Raising a lower bound one Pauli string at a time: 8 electrons in 7 orbitals of sulfur dioxide

Sulfur dioxide (O₂S, SMILES O=S=O, with its heavy atoms numbered from the left). It lies in the yz plane. Bond lengths in Å: O1–S, S–O3 1.43. We keep 8 electrons in 7 localized RHF/def2-SVP orbitals, and freeze the other 24. Filled in the mean field: 1 = πx(O1–S), 2 = πx(S–O3), 3 = p(O1), 4 = p(O3). Empty: 5 = πx*(O1–S–O3), 6 = outer σ(O1–S–O3), 7 = outer σ′(O1–S–O3). Outer orbitals lie beyond the valence shells.

We keep only the states in which each of the orbital pairs (1, 5), (2, 7) and (3, 6) holds one up and one down electron. Orbital 4 stays full. Each electron is then a qubit, which is 0 in the first orbital of its pair and 1 in the second. Qubits 1, 2 and 3 are the pairs' up electrons, and 4, 5 and 6 their down electrons. Leaving out states can only raise the energy, so a lower bound for these qubits is not one for the whole active space. In Pauli strings, with rounded coefficients in millihartree and without its constant or any very small terms, H is defined as the average of this sum and its image under the exchange of qubits 1 ↔ 4, 2 ↔ 5 and 3 ↔ 6:
−211 X1 − 484 Z1 − 13 X2 − 1125 Z2 − 88 X3 − 1431 Z3 − 19 X1X2 − 43 X1Z2 + 6 Y1Y2 − 30 Z1X2 − 44 Z1Z2 + 106 X1X3 + 105 X1Z3 + 56 Z1X3 + 84 Z1Z3 + 108 X1X4 + 126 X1Z4 + 51 Z1Z4 − 13 X1X5 − 94 X1Z5 + 15 Z1X5 − 80 Z1Z5 + 118 X1X6 + 117 X1Z6 + 57 Z1X6 + 93 Z1Z6 − 14 X2X3 + 24 X2Z3 − 52 Z2X3 − 80 Z2Z3 + 66 X2X5 − 21 X2Z5 + 46 Z2Z5 − 16 X2X6 + 25 X2Z6 − 55 Z2X6 − 82 Z2Z6 + 76 X3X6 + 82 X3Z6 + 67 Z3Z6

E₀ is the lowest eigenvalue of this H. Its energy is linear in the moments, the expectation values of Pauli strings. As H is real, we can take the state to be real, so that strings with an odd number of Y's have moment zero. We also average the state over the exchange, so that a string and its image have the same moment. Minimizing ⟨H⟩ over all values of the moments that meet a chosen set of necessary conditions is a semidefinite program, and gives a lower bound (the moment or sum-of-squares hierarchy, or bootstrap).

The conditions that we impose are:
- Box bounds: every moment is within ±1.
- The square O†O has ⟨O†O⟩ ≥ 0 for every real combination O of the operators in a chosen basis, so that their moment matrix ⟨A†B⟩ is positive semidefinite. The basis can hold 1 and any string on one or two qubits, times i if it has an odd number of Y's. Products follow from X² = Y² = Z² = 1, XY = iZ, YZ = iX and ZX = iY. A moment enters the program when it first appears in H or in a condition, so a larger basis can bring new unknowns. So we test a candidate on the known part of its matrix, leaving out the operators whose products with it are new moments.

This H is small enough to diagonalize, so we do that first. To make a trial state, we take the main kets of the exact lowest state, and optimize and round their amplitudes. This trial state, which we don't normalize, gives an upper bound. Its kets give the qubits in order, with Z = 1 on 0 and Z = −1 on 1.
ψ = 500|000000⟩ − 65|100100⟩ − 20|100000⟩ − 20|000100⟩ − 14|001100⟩ − 14|100001⟩ − 12|101000⟩ − 12|010010⟩ − 12|001001⟩ − 12|000101⟩ + 4|110000⟩ − 4|101100⟩ + 4|000110⟩ − 4|100101⟩ + 2|101101⟩
Its energy is U ≈ −3008.381, and its correlation energy, counted from its first ket, is 23. By the gap we mean U minus the lower bound, and by a gain or loss a rise or fall of the lower bound. We also use E₀ to judge our progress and decide when to stop.

We start with these operators in the basis:
Basis: 1, X1, iY1, Z1, X2, iY2, Z2, X3, iY3, Z3, X4, iY4, Z4, X5, iY5, Z5, X6, iY6, Z6
The bound is then −3019.40.

At each step we look for single operators or small groups that would rule out the current minimizer, and shortlist them, mainly by cheap estimates that use ψ. We try each candidate by solving again, and keep the one that raises the bound most per operator. Those that we show or work through are picked afterwards: the winner, and a sample that favours large gains and violations. Choices are made before rounding, and ties or very near ties are broken arbitrarily. Gains, losses and computed bounds follow from the rounded gaps, so a very small gain or loss shows as zero. Moments, matrix entries, weights and other diagnostics are each rounded from unrounded values, so they can disagree in the last digits, or show as zero when small. Numbers are computed in floating point unless they are called proved. Proved bounds are rounded outwards, and the windows between them come from the printed numbers, as do percentages. By the minimizer we mean the optimal moments, taken near their analytic centre if they aren't unique.

The dual solution is a certificate: it writes ⟨H⟩ as the bound plus nonnegative terms, such as weighted squares. A term's slack is its value in ψ, so the slacks add up to the gap and show where the bound, or ψ, falls short. In a tight certificate, an operator's square can therefore have a large weight only if the operator nearly annihilates ψ. A certificate's split into squares isn't unique, so squares that we quote in different places can come from different splits. If a square averages to −v at the minimizer, forcing it up to zero should raise the bound by about kv²/2, where k is its stiffness. A new operator often gains more than that, since it allows other squares too. One extra solve gives the stiffness of every square: 1/k = gᵀ(∇²Φ)⁻¹g, where g is the gradient of that average with respect to the independent moments, and Φ = −μ Σ log det is the interior-point solver's barrier, summed over the blocks and scalar inequalities, at the central path's point with μ = gap/200.

Step 1. The gap is 11.02. We try 29 candidates, and show 7.
Terms with most slack, taking at most one from each block: the square of X1 + X4 + 0.77 Z1 − 1.74 + … with weight 44 has 8.0.
(a) The minimizer has ⟨Z1Z4⟩ = 0.68 (0.99 in ψ), ⟨X1X4⟩ = −0.38 (−0.25 in ψ; coefficient 108 in ⟨H⟩, counting every term with this moment), ⟨Y1Y4⟩ = 0.39 (0.26 in ψ; coefficient 0 in ⟨H⟩) and ⟨Z1⟩ = 0.92. For O = Z1 + Z4 + 0.7 iX1Y4 − 1.6,
⟨O†O⟩ = 5.05 + 2⟨Z1Z4⟩ − 1.4⟨Y1Y4⟩ − 6.4⟨Z1⟩ + 1.4⟨X1X4⟩ = 5.05 + 1.36 − 0.55 − 5.89 − 0.53 = −0.56, against 0.17 in ψ.
Adding iX1Y4 would bring in 4 new moments, and give the enlarged matrix the lowest eigenvalue −0.19, whose eigenvector's square has stiffness 420, which suggests a gain of 7.6. It gains 9.21.
(b) The minimizer has ⟨Z1Z3⟩ = 0.953. For O = Z4 − 0.9 Z6 + 0.4 iY1X4,
⟨O†O⟩ = 1.97 − 1.8⟨Z1Z3⟩ − 0.8⟨Y1Y4⟩ = 1.970 − 1.715 − 0.312 = −0.057, against 0.035 in ψ.
Adding iY1X4 would bring in 4 new moments, and give eigenvalue −0.19 and stiffness 420, so we expect 7.6. It gains 9.21.
Gains from other candidates: X1X4 → 5.55; Y1Y4 and Z1Z4 → 5.89; Z1Z5 → 0.58; Z2X4 → 0.59; Z3Z6 → 0.37.
We keep iX1Y4.

Step 2. The gap is 1.807. We try 29 candidates, and show 9.
Terms with most slack: the square of X1 + 0.91 iY1 + 0.81 Z6 − 1.39 + … with weight 58 has 1.14.
(a) The minimizer has ⟨Z2Z6⟩ = 0.99889 (0.995 in ψ) and ⟨Y2Y5⟩ = 0.058. For O = Z2 − Z6 + 0.06 iX2Y5,
⟨O†O⟩ = 2.0036 − 2⟨Z2Z6⟩ − 0.12⟨Y2Y5⟩ = 2.00360 − 1.99778 − 0.00696 = −0.00114, against 0.0083 in ψ.
Adding iX2Y5 would bring in 5 new moments, and give eigenvalue −0.0039 and stiffness 52000, so we expect 0.40. It gains 0.269.
(b) The minimizer has ⟨Z3Z6⟩ = 0.978 (0.994 in ψ), ⟨Z3⟩ = 0.9944 and ⟨Y3Y6⟩ = 0.064. For O = iY3 + 0.5 X3 − 0.5 iY3Z6 − 0.06 iY6,
⟨O†O⟩ = 1.5036 − 2⟨Z3⟩ − 0.12⟨Y3Y6⟩ + 0.5⟨Z3Z6⟩ = 1.5036 − 1.9888 − 0.0077 + 0.4890 = −0.0039, against 0.0026 in ψ.
Adding iY3Z6 would bring in 5 new moments, and give eigenvalue −0.0041 and stiffness 130000, so we expect 1.1. It gains 0.429.
Gains from other candidates: iY1X3, iX1Y6 and iX3Y6 → 0.882; X1X4 → 0.046; Z2Z3 → 0.086; X3Z6 → 0.400; X3Z6 and iY3Z6 → 0.429; Y3Y6 → 0.219; Z3Z6 → 0.314.
We keep iY3Z6. The new certificate has iY3Z6 in the square of X6 + 0.95 iY6 + 0.73 iY3 − 0.1 iY3Z6 + …, with weight 241.

Step 3. The gap is 1.378. We try 30 candidates, and show 11.
(a) The minimizer has ⟨Y1Y6⟩ = 0.072 and ⟨Z2Z6⟩ = 0.9985. For O = Z2 − Z6 − 0.07 iY1X6,
⟨O†O⟩ = 2.0049 − 2⟨Z2Z6⟩ − 0.14⟨Y1Y6⟩ = 2.0049 − 1.9970 − 0.0101 = −0.0022, against 0.0067 in ψ.
Adding iY1X6 would bring in 4 new moments, and give eigenvalue −0.0053 and stiffness 9800, so we expect 0.14. It gains 0.328.
(b) For O = Z3 − Z5 + 0.07 iX3Y4,
⟨O†O⟩ = 2.0049 − 2⟨Z2Z6⟩ − 0.14⟨Y1Y6⟩ = 2.0049 − 1.9970 − 0.0101 = −0.0022, against 0.0067 in ψ.
Adding iX3Y4 would bring in 4 new moments, and give eigenvalue −0.0052 and stiffness 10000, so we expect 0.14. It gains 0.271.
Gains from other candidates: Z1Z6 → 0.071; iX2Y5 → 0.281; X2Z5 → 0.089; iY2X5 → 0.281; iZ2Y5 and iZ3Y5 → 0.305; Z2X6 → 0.065; Z3Z4 → 0.070; iY3Z5 → 0.073; Z4Z5 → 0.077.
We keep iY1X6.

Step 4. The gap is 1.050. We try 30 candidates, and show 6.
The minimizer has ⟨Z2Z5⟩ = 0.9936 (1.000 in ψ), ⟨Z2⟩ = 0.9982, ⟨X2X5⟩ = −0.057 and ⟨Y2Y5⟩ = 0.057. For O = Z2 + Z5 + 0.1 iX2Y5 − 2,
⟨O†O⟩ = 6.01 + 2⟨Z2Z5⟩ − 0.2⟨Y2Y5⟩ − 8⟨Z2⟩ + 0.2⟨X2X5⟩ = 6.0100 + 1.9872 − 0.0114 − 7.9856 − 0.0114 = −0.0112, against 0.0008 in ψ.
Adding iX2Y5 would bring in 7 new moments, and give eigenvalue −0.0030 and stiffness 69000, so we expect 0.31. It gains 0.231.
Gains from other candidates: Z1Z2 → 0.078; X1X4 → 0.034; Y1Y4 → 0.079; Y1Y6 → 0.075; iZ2Y5 → 0.114.
We keep iX2Y5.

Step 5. The gap is 0.819. We try 31 candidates, and show 9.
The off-diagonal moments that lower the minimizer's energy most, relative to ψ, are ⟨X1X3⟩ = −0.044 (−0.038 in ψ; coefficient 106 in ⟨H⟩), ⟨X1⟩ = −0.0646 (−0.0671 in ψ; coefficient −211 in ⟨H⟩), ⟨X3X6⟩ = −0.051 (−0.045 in ψ; coefficient 76 in ⟨H⟩) and ⟨X3Z6⟩ = 0.002 (0.006 in ψ; coefficient 82 in ⟨H⟩).
add | lowest eigenvector of the enlarged matrix | eigenvalue −v | eigenvector's square in ψ | k | kv²/2 | gain
iY1X3 | 0.5 Z1 − 0.4 iY4 − 0.4 X4 + 0.07 iY1X3 + … | −0.0035 | 0.0024 | 15000 | 0.092 | 0.160
iY1X3, Y1Y3 | 0.5 iY4 − 0.5 iY1X3 + 0.5 Y1Y3 + 0.5 X4 + … | −0.017 | 0.0006 | 460 | 0.066 | 0.274
iY1Z3 | 0.7 iY1 + 0.4 X1 − 0.3 iY1Z3 − 0.2 Z1 + … | −0.0017 | 0.00051 | 24000 | 0.035 | 0.058
Y1Y4 | 0.5 Y1Y4 − 0.5 iX1Y4 − 0.4 X3 − 0.3 X6 + … | −0.028 | 0.0058 | 180 | 0.071 | 0.099
iX1Y6 | 0.5 X4 + 0.5 iY4 − 0.3 Z6 + 0.3 iX1Y6 + … | −0.0079 | 0.0028 | 2000 | 0.062 | 0.155
Y1Y6 | 0.6 iY1X6 − 0.6 Y1Y6 − 0.4 iY4 − 0.4 X4 + … | −0.024 | 0.011 | 110 | 0.032 | 0.087
iY1Z6 | 0.7 iY1 + 0.4 X1 − 0.3 iY1Z6 − 0.2 + … | −0.0011 | 0.00034 | 32000 | 0.019 | 0.050
iZ2Y4, iZ3Y4 | 0.6 X4 + 0.5 iZ2Y4 + 0.5 iY4 − 0.4 iZ3Y4 + … | −0.0017 | 0.0011 | 78000 | 0.11 | 0.054
iY3Z5 | 0.8 X3 + 0.4 iY3Z5 + 0.4 iY3 − 0.1 iY3Z6 + … | −0.00055 | 0.00065 | 130000 | 0.020 | 0.036
We keep iY1X3.

Step 6. The gap is 0.659. We try 29 candidates, and show 7.
(a) The minimizer has ⟨Y1X2Y5X6⟩ = −0.17 (0.00 in ψ; coefficient 0 in ⟨H⟩), ⟨Y1X2X3Y5⟩ = −0.13 (0.00 in ψ; coefficient 0 in ⟨H⟩), ⟨Z2⟩ = 0.999 and ⟨X3X6⟩ = −0.05. For O = X2X5 + iX2Y5 + 0.2 iY1X6 + 0.1 iY1X3,
⟨O†O⟩ = 2.05 − 2⟨Z2⟩ + 0.4⟨Y1X2Y5X6⟩ + 0.2⟨Y1X2X3Y5⟩ + 0.04⟨X3X6⟩ = 2.050 − 1.998 − 0.068 − 0.026 − 0.002 = −0.044, against 0.051 in ψ.
Adding X2X5 would bring in 4 new moments, and give eigenvalue −0.028 and stiffness 46, so we expect 0.018. It gains 0.084.
(b) The minimizer has ⟨Y1X2Y5X6⟩ = −0.166 (0.00 in ψ; coefficient 0 in ⟨H⟩) and ⟨Z3⟩ = 0.996. For O = iY1X6 − Y1Y6 + 0.2 iX2Y5,
⟨O†O⟩ = 2.04 − 2⟨Z3⟩ + 0.4⟨Y1X2Y5X6⟩ = 2.0400 − 1.9920 − 0.0664 = −0.0184, against 0.048 in ψ.
Adding Y1Y6 would bring in 6 new moments, and give eigenvalue −0.024 and stiffness 120, so we expect 0.035. It gains 0.118.
Gains from other candidates: Y1Y3 → 0.114; Y1Y4 → 0.111; iX1Y6 → 0.104; Z1X6 and iZ1Y6 → 0.103; iX3Y4, Y3Y4 and iY4X6 → 0.166.
We keep Y1Y6. To see why Y1Y6 and iY1X6 go together, note that Y1Y6|000000⟩ = iY1X6|000000⟩. So this ket of ψ is annihilated by Y1Y6 − iY1X6. Its square averages to 0.008 in ψ, against 1.0 for Y1Y6 alone. The new certificate has Y1Y6 in the square of iY1X6 − 0.99 Y1Y6 + 0.94 X6 + 0.93 iY6 + …, with weight 31.

Step 7. The gap is 0.541. We try 29 candidates, and show 8.
Off the diagonal, the energy is lowered most by ⟨X3X6⟩ = −0.051 (−0.045 in ψ; coefficient 76 in ⟨H⟩), ⟨X1⟩ = −0.0652 (−0.0671 in ψ; coefficient −211 in ⟨H⟩), ⟨X3Z6⟩ = 0.003 (0.006 in ψ; coefficient 82 in ⟨H⟩) and ⟨Z1X3⟩ = −0.0050 (−0.0017 in ψ; coefficient 56 in ⟨H⟩).
add | eigenvector | −v | in ψ | k | kv²/2 | gain
iX1Y3 | 0.5 Z1 + 0.4 Z3 − 0.4 Z2 − 0.1 iX1Y3 + … | −0.00058 | 0.0015 | 42000 | 0.007 | 0.074
X1X4 | 0.7 iX1Y4 + 0.6 X1X4 + 0.2 Z1 − 0.2 X4 + … | −0.011 | 0.014 | 110 | 0.007 | 0.017
X1X6, iX1Y6 | 0.5 iX1Y6 + 0.5 X1X6 − 0.5 iY6 − 0.4 X6 + … | −0.00094 | 0.00027 | 38000 | 0.017 | 0.096
X2X5 | 0.7 iX2Y5 + 0.7 X2X5 + 0.1 iX1Y4 + 0.08 iY1X3 + … | −0.018 | 0.019 | 71 | 0.012 | 0.052
Y2Y5 | 0.7 iX2Y5 − 0.7 Y2Y5 + 0.1 iX1Y4 + 0.08 iY1X3 + … | −0.018 | 0.019 | 71 | 0.012 | 0.058
iY2Z6 | 0.8 X2 + 0.6 iY2 + 0.1 iY2Z6 + 0.08 Z2 + … | −0.000087 | 0.00017 | 3800000 | 0.014 | 0.027
iZ2Y6 | 0.8 X6 + 0.4 iY6 + 0.4 iZ2Y6 − 0.1 Z2 + … | −0.00033 | 0.00050 | 340000 | 0.019 | 0.033
iZ3Y5, iY5Z6 | 0.8 X5 + 0.6 iY5 + 0.09 iY5Z6 + 0.08 Z5 + … | −0.00015 | 0.00024 | 1500000 | 0.017 | 0.046
We keep iX1Y3.

Step 8. The gap is 0.467. We try 29 candidates, and show 6.
Terms with most slack: the square of X3 + 0.99 iY3 + 0.65 Z1 − 0.91 + … with weight 128 has 0.23.
add | eigenvector | −v | in ψ | k | kv²/2 | gain
X1X3 | 0.7 X1X3 + 0.6 iX1Y3 + 0.1 Z1 − 0.2 + … | −0.010 | 0.012 | 57 | 0.003 | 0.013
Y1Y3 | 0.7 Y1Y3 − 0.6 iY1X3 − 0.2 Z1 − 0.1 iX2Y5 + … | −0.012 | 0.014 | 50 | 0.004 | 0.019
X1X4 | 0.7 iX1Y4 + 0.7 X1X4 + 0.2 Z1 − 0.1 X4 + … | −0.0044 | 0.0056 | 230 | 0.002 | 0.005
Z1X6, iZ1Y6 | 0.5 iY6 + 0.5 X6 − 0.5 iZ1Y6 − 0.5 Z1X6 + … | −0.0013 | 0.00006 | 28000 | 0.024 | 0.054
X2X5 | 0.7 iX2Y5 + 0.7 X2X5 + 0.1 iY1X3 + 0.07 iX1Y4 + … | −0.015 | 0.016 | 72 | 0.008 | 0.061
Y2Y5 | 0.7 iX2Y5 − 0.7 Y2Y5 + 0.1 iY1X3 + 0.07 iX1Y4 + … | −0.015 | 0.016 | 72 | 0.008 | 0.065
We keep Y2Y5. Note that Y2Y5|000000⟩ = iX2Y5|000000⟩. So this ket of ψ is annihilated by Y2Y5 − iX2Y5. Its square averages to 0.002 in ψ, against 1.0 for Y2Y5 alone. The new certificate has Y2Y5 in the square of iY2 + 0.99 X2 − 0.38 Y2Y5 + 0.37 iX2Y5 + …, with weight 298.

Step 9. The gap is 0.402. We try 30 candidates, and show 7.
Off the diagonal, the energy is lowered most by ⟨X1⟩ = −0.0653 (−0.0671 in ψ; coefficient −211 in ⟨H⟩), ⟨X3X6⟩ = −0.050 (−0.045 in ψ; coefficient 76 in ⟨H⟩) and ⟨X3Z6⟩ = 0.002 (0.006 in ψ; coefficient 82 in ⟨H⟩).
add | eigenvector | −v | in ψ | k | kv²/2 | gain
X1X2 | 0.5 Z2 + 0.2 Z1 + 0.013 X1X2 − 0.8 + … | −0.00010 | 0.000069 | 2000000 | 0.010 | 0.017
iZ1Y3 | 0.6 Z3 − 0.4 Z5 − 0.3 Z2 + 0.09 iZ1Y3 + … | −0.00041 | 0.00037 | 240000 | 0.020 | 0.062
Z1Z3 | 0.5 Z1 + 0.5 Z3 − 0.5 Z1Z3 − 0.5 + … | −0.0011 | 0.00033 | 41000 | 0.025 | 0.019
Y1Y5 | 0.6 iX2Y5 − 0.6 Y2Y5 + 0.2 iY3 − 0.013 Y1Y5 + … | −0.00014 | 0.00016 | 1300000 | 0.013 | 0.014
Z1Z6 | 0.5 Z6 + 0.5 Z1 − 0.5 Z1Z6 − 0.5 + … | −0.0014 | 0.00037 | 38000 | 0.037 | 0.033
iY3Z4 | 0.6 Z3 − 0.4 Z5 − 0.3 iY3 + 0.09 iY3Z4 + … | −0.00036 | 0.00034 | 280000 | 0.018 | 0.056
iZ3Y5 | 0.6 X2 + 0.5 iY2 + 0.5 X5 + 0.1 iZ3Y5 + … | −0.000087 | 0.00023 | 2100000 | 0.008 | 0.017
We keep iZ1Y3.

Step 10. The gap is 0.340. We try 30 candidates, and show 6.
add | eigenvector | −v | in ψ | k | kv²/2 | gain
iY1X2 | 0.6 Z2 + 0.4 Z1 − 0.019 iY1X2 − 0.5 + … | −0.00029 | 0.00016 | 270000 | 0.011 | 0.035
Z1X2, iZ1Y2, iZ1Y5 | 0.5 iY2 − 0.5 iZ1Y2 + 0.5 X2 − 0.5 Z1X2 + … | −0.00086 | 0.00038 | 57000 | 0.021 | 0.030
iX3Y6 | 0.6 Z3 − 0.5 Z5 − 0.4 Z2 + 0.04 iX3Y6 + … | −0.00069 | 0.00027 | 83000 | 0.020 | 0.023
iY3X6 | 0.6 Z3 − 0.5 Z5 + 0.4 Z6 + 0.04 iY3X6 + … | −0.00071 | 0.00026 | 80000 | 0.020 | 0.023
Y3Y6 | 0.3 Z3 + 0.3 Z1 + 0.023 Y3Y6 − 0.8 + … | −0.00019 | 0.000075 | 940000 | 0.017 | 0.024
Y4Y5 | 0.5 Z5 + 0.2 X1 − 0.014 Y4Y5 − 0.7 + … | −0.00010 | 0.00010 | 2000000 | 0.010 | 0.014
We keep iY1X2.

With 10 operators added, the bound is −3008.686 and the gap is 0.305. We stop here, because little is left to gain in this way.

Putting every allowed operator into the basis would leave a gap of 0.202.

The sum-of-squares certificate for the conditions that we chose, rounded to rational numbers and verified in exact arithmetic, proves E₀ ≥ −3008.687. These are some of its main squares:
weight | operator | slack
619 | iY3 + 0.91 X3 + 0.09 X4 − 0.08 iY3Z6 + … | 0.082
340 | X2 + 0.99 iY2 − 0.25 Y2Y5 + 0.24 iX2Y5 + … | 0.078
129 | iY5 + X5 − 0.37 Z2 − 0.36 iX2Y5 + … | 0.037
91 | Z3 + 0.63 X4 − 0.58 Z5 − 0.65 + … | 0.082
53 | Z2 + 0.63 Z1 + 0.6 X1 − 1.87 + … | 0.014
25 | Y1Y6 − iY1X6 − 0.6 iY1 + 0.55 iY4 + … | 0.006
Note that iY3|000000⟩ = −X3|000000⟩. So this ket of ψ is annihilated by iY3 + X3. Its square averages to 0.008 in ψ, against 1.0 for iY3 alone.
Note that X2|000000⟩ = −iY2|000000⟩. So this ket of ψ is annihilated by X2 + iY2. Its square averages to 0.002 in ψ, against 1.0 for X2 alone.
Note that iY5|000000⟩ = −X5|000000⟩. So this ket of ψ is annihilated by iY5 + X5. Its square averages to 0.002 in ψ, against 1.0 for iY5 alone.

With the trial state, we have proved −3008.687 ≤ E₀ ≤ −3008.381, a window of 0.306, or 1.3% of ψ's correlation energy. Our earlier diagonalization gave E₀ ≈ −3008.583, so the lower bound is off by 0.104 and the upper by 0.202.